Casimir inequalities for a spin-(3/2, ½, 1, ½) Heisenberg strip with four sites, one triangle, one square and one pendant spin per cell

Each cell n ∈ ℤ has spins aₙ, bₙ, cₙ and dₙ of lengths 3/2, ½, 1 and ½ (ħ = 1), and

H = Σₙ [2 (aₙ·bₙ + bₙ·aₙ₊₁ + cₙ·dₙ + cₙ·bₙ₊₁) − aₙ·cₙ − aₙ·aₙ₊₁].

Bound the ground-state energy per cell, e, in exact rationals by adding angular momenta.

Bounds and percentage ranges are rounded outwards (lower ends down, upper ends up), but a fraction's decimal after ≈ is rounded to the nearest. The gap and percentages come from the printed bounds.

Averaged over n, let x = ⟨aₙ·bₙ⟩, y = ⟨aₙ·cₙ⟩, z = ⟨aₙ·aₙ₊₁⟩, u = ⟨bₙ·aₙ₊₁⟩, v = ⟨cₙ·dₙ⟩ and w = ⟨cₙ·bₙ₊₁⟩, so that e = 2x − y − z + 2u + 2v + 2w. A block here is two groups of spins, with one coupling inside each and one between them. The pairs in a group of total length A add up to [A(A + 1) − Σs(s + 1)]/2, and groups of lengths A ≥ B have a scalar product in [−B(A + 1), AB]. A block's lowest level is a linear inequality on the means, and a linear program combines these.

Single bonds give x ≥ −5/4, y ≤ 3/2, z ≤ 9/4, u ≥ −5/4, v ≥ −1 and w ≥ −1, so e ≥ −5/2 − 3/2 − 9/4 − 5/2 − 2 − 2 = −51/4 = −12.75.

Blocks of three spins:
- b₁·(a₁ + a₂) ≥ −½×(3 + 1), so x + u ≥ −2 (the last optimum had −5/2).
- b₂·(c₁ + a₂) ≥ −½×(5/2 + 1), so x + w ≥ −7/4 (was −9/4).
- b₂·(c₁ + a₃) ≥ −½×(5/2 + 1), so u + w ≥ −7/4 (was −9/4).
Then e = (x + u) + (x + w) − y − z + (u + w) + 2v ≥ −2 − 7/4 − 3/2 − 9/4 − 7/4 − 2 = −45/4 = −11.25. An optimal point is x = −1, y = 3/2, z = 9/4, u = −1, v = −1, w = −3/4.

Blocks of four spins:
- b₂·(c₁ + a₂ + a₃) ≥ −½×(4 + 1), so x + u + w ≥ −5/2 (was −11/4).
Then e = 2(x + u + w) − y − z + 2v ≥ −5 − 3/2 − 9/4 − 2 = −43/4 = −10.75. An optimal point is x = −3/4, y = 3/2, z = 9/4, u = −5/4, v = −1, w = −1/2. Such blocks of five or six gain nothing in x, y, z, u, v and w alone.

All two-group blocks of up to six among nine consecutive spins (ordered a₁, b₁, c₁, d₁, a₂, …), with 32 unknowns, stay at −43/4.

From above, take products of blocks in which two groups at full length are coupled to their least total spin. The projection theorem gives the moments, and a bond between blocks has their product. Periods of 1 and 2 cells were searched.
- Single spins, repeated every cell: point a₁, c₁ up and b₁, d₁ down. Then x = −3/4, y = 3/2, z = 9/4, u = −3/4, v = −1/2 and w = −1/2, so e ≤ −35/4 = −8.75.
- Pairs, repeated every cell: couple c₁ with d₁ to total spin ½, pointing up, so that ⟨c₁·d₁⟩ = −1, ⟨cᶻ₁⟩ = 2/3 and ⟨dᶻ₁⟩ = −1/6; point a₁ up and b₁ down. Then x = −3/4, y = 1, z = 9/4, u = −3/4, v = −1 and w = −1/3, so e ≤ −107/12 ≈ −8.9167.
- Up to five spins, repeated every two cells: couple c₁ + a₂ + a₃ (spin 4) with b₂ to total spin 7/2, pointing up, so that, for example, ⟨c₁·b₂⟩ = −5/8, ⟨a₂·b₂⟩ = −15/16, ⟨cᶻ₁⟩ = 35/36, ⟨aᶻ₂⟩ = 35/24 and ⟨bᶻ₂⟩ = −7/18; couple c₂ with d₂ to total spin ½, pointing up, so that ⟨c₂·d₂⟩ = −1, ⟨cᶻ₂⟩ = 2/3 and ⟨dᶻ₂⟩ = −1/6; point b₁, d₁ down. Then x = (−35/48 − 15/16)/2 = −5/6, y = (1225/864 + 35/36)/2 = 2065/1728, z = (1225/576 + 9/4)/2 = 2521/1152, u = (−35/48 − 15/16)/2 = −5/6, v = (−35/72 − 1)/2 = −107/144 and w = (−5/8 − 1/3)/2 = −23/48, so e ≤ −31661/3456 ≈ −9.1612.

Numerically, weighted clusters of 9 spins certify e ≥ −10.237 (0.4 s for the best cluster tried), and a matrix-product state of bond dimension 32 certifies e ≤ −10.106 (2 s). The gap between the rational bounds −43/4 and −31661/3456 is 1.59, about 16% of |e| ≈ 10.106. By the numerical bounds, the rational lower bound's own error is 32 to 41% of that gap.

The matrix-product state has x = −0.917, y = 1.301, z = 2.185, u = −0.910, v = −0.903 and w = −0.580 (uncertified). Its excess over −43/4 is the sum of each inequality's slack times its multiplier:

inequality | slack | multiplier | product
x + u + w ≥ −5/2 | 0.093 | 2 | 0.186
y ≤ 3/2 | 0.199 | 1 | 0.199
z ≤ 9/4 | 0.065 | 1 | 0.065
v ≥ −1 | 0.097 | 2 | 0.194

These products, from the rounded means, add up to 0.644.